How low can the lattice energy of rigid-ion Na₄Br₂O be, over all crystal structures?

Ions are modelled as classical hard spheres with central point charges: Na⁺ of radius 1 Å, Br⁻ of radius 1.95 Å and O²⁻ of radius 1.4 Å. Two ions that don't overlap have the energy Z_i Z_j/r, with r in Å, so the unit is e²/(4πε₀ Å), about 14.4 eV. The radii only define a model, which needn't reproduce a real compound. Bound E₀, the infimum of the Ewald energy per formula unit over all periodic arrangements with the composition Na₄Br₂O, at any density and with any cell.

Bounds are rounded outwards (lower ones down, upper ones up), and the separate crystals' energies up. Gaps come from the printed bounds, as does the final percentage saved, which is rounded up.

Onsager spreads each charge over its ion's surface. By Newton's theorem no pair energy changes, and the total with the self-energies Z²/(2R) is a nonnegative field energy. So E₀ ≥ −(4/1 + 2/1.95 + 4/1.4)/2 ≈ −(4 + 1.0256 + 2.8571)/2 ≥ −3.942. Shells of like sign may overlap, since that only lowers their repulsion. So the cations' shells can grow by δ if the anions' shrink by δ. The best δ solves 4/(1 + δ)² = 2/(1.95 − δ)² + 4/(1.4 − δ)², and δ = 0.13 gives E₀ ≥ −(4/1.13 + 2/1.82 + 4/1.27)/2 ≈ −(3.5398 + 1.0989 + 3.1496)/2 ≥ −3.895.

The contact distances are Na–Na 2, Na–Br 2.95, Na–O 2.4, Br–Br 3.9, Br–O 3.35, O–O 2.8, and the radius ratios are 0.51 and 0.71. Each structure type (or its antitype) below has its free parameters tuned within a range and is shrunk until ions touch. Only the nearest shells are listed.
type | Br around Na | O around Na | touching, to 0.5% | volume (Å³) | E, at most
K₂NiF₄ (c/a = 3.06) | 0.5 at 2.95, 2 at 3.11 | 1.5 at 2.40–2.41, 4 at 5.37 | Na–Br, Na–O | 169 | −3.140
spinel | 3 at 2.95, 3 at 4.97 | 1 at 2.40, 3 at 4.78 | Na–Br, Na–O | 193 | −3.038
The first is I4/mmm with a = 4.800 and c/a = 3.058, Br at (0, 0, 0.365), O at (0, 0, 0), Na at (0, 1/2, 0) and (0, 0, 0.164). Separate crystals, 2 NaBr (rock salt type, −0.5923 each) + Na₂O (fluorite type, −2.0994), give −3.284, which is lower.
The K₂NiF₄ type lies 0.755 above the better smearing bound. No shells overlap in it, so all of that is field energy.

More generally, replace each pair energy by a smooth h_ij(r) that is no larger beyond contact. If the matrix of Fourier transforms ĥ_ij(k) is positive semidefinite, the sum of h over all pairs and self-pairs is a sum of squares over k, so E₀ ≥ −[4h_NaNa(0) + 2h_BrBr(0) + h_OO(0)]/2. A semidefinite program takes h_ij as a Gaussian-smoothed pair energy plus a polynomial in r² times a Gaussian, and interval arithmetic verifies it. Its dual is the relaxed optimum, a set of neighbour shells (uncertified, and counted only above 0.02 neighbours) that no crystal need have. Gaps are relative to the best lattice energy found.
method | Br touching Na | O touching Na | h_NaNa(0), h_BrBr(0), h_OO(0) | lower bound | gap | seconds (per Gaussian width)
ionic radii | – | – | 1.000, 0.513, 2.857 | −3.942 | 20% | –
shifted radii | – | – | 0.8850, 0.5495, 3.1496 | −3.895 | 19% | –
degree 3 | 3.77 | 3.64 | 0.7863, 0.5424, 2.9056 | −3.568 | 8.6% | 1.3
degree 7 | 2.59 | 3.33 | 0.779, 0.504, 2.852 | −3.488 | 6.2% | 2.0
degree 15 | 2.52 | 3.28 | 0.7791, 0.5003, 2.8443 | −3.481 | 6.0% | 4.8
degree 23 | 2.51 | 3.28 | 0.7790, 0.5003, 2.8442 | −3.481 | 6.0% | 8.9
So −3.481 ≤ E₀ ≤ −3.284.

nearest shells | relaxed optimum | K₂NiF₄ type
Na around Na | 9.59 at 2.98, 15.7 at 4.51 | 6 at 3.39–3.40, 2 at 4.23
Br around Na | 2.51 at 2.95, 6.82 at 5.28 | 0.5 at 2.95, 2 at 3.11
O around Na | 3.28 at 2.40, 9.41 at 4.64 | 1.5 at 2.40–2.41, 4 at 5.37
Br around Br | 11.4 at 7.37, 0.54 at 12.83 | 1 at 3.96, 8 at 4.79–4.80
O around Br | 3.99 at 3.91, 3.18 at 5.35 | 4 at 3.93, 1 at 5.36
O around O | 8.36 at 3.26, 8.11 at 4.71 | 4 at 4.80, 4 at 6.79
Without the hard cores between like charges, the gap grows by less than a hundredth of itself.

So forming Na₄Br₂O from the separate crystals above can save at most 6.0% of their lattice energy.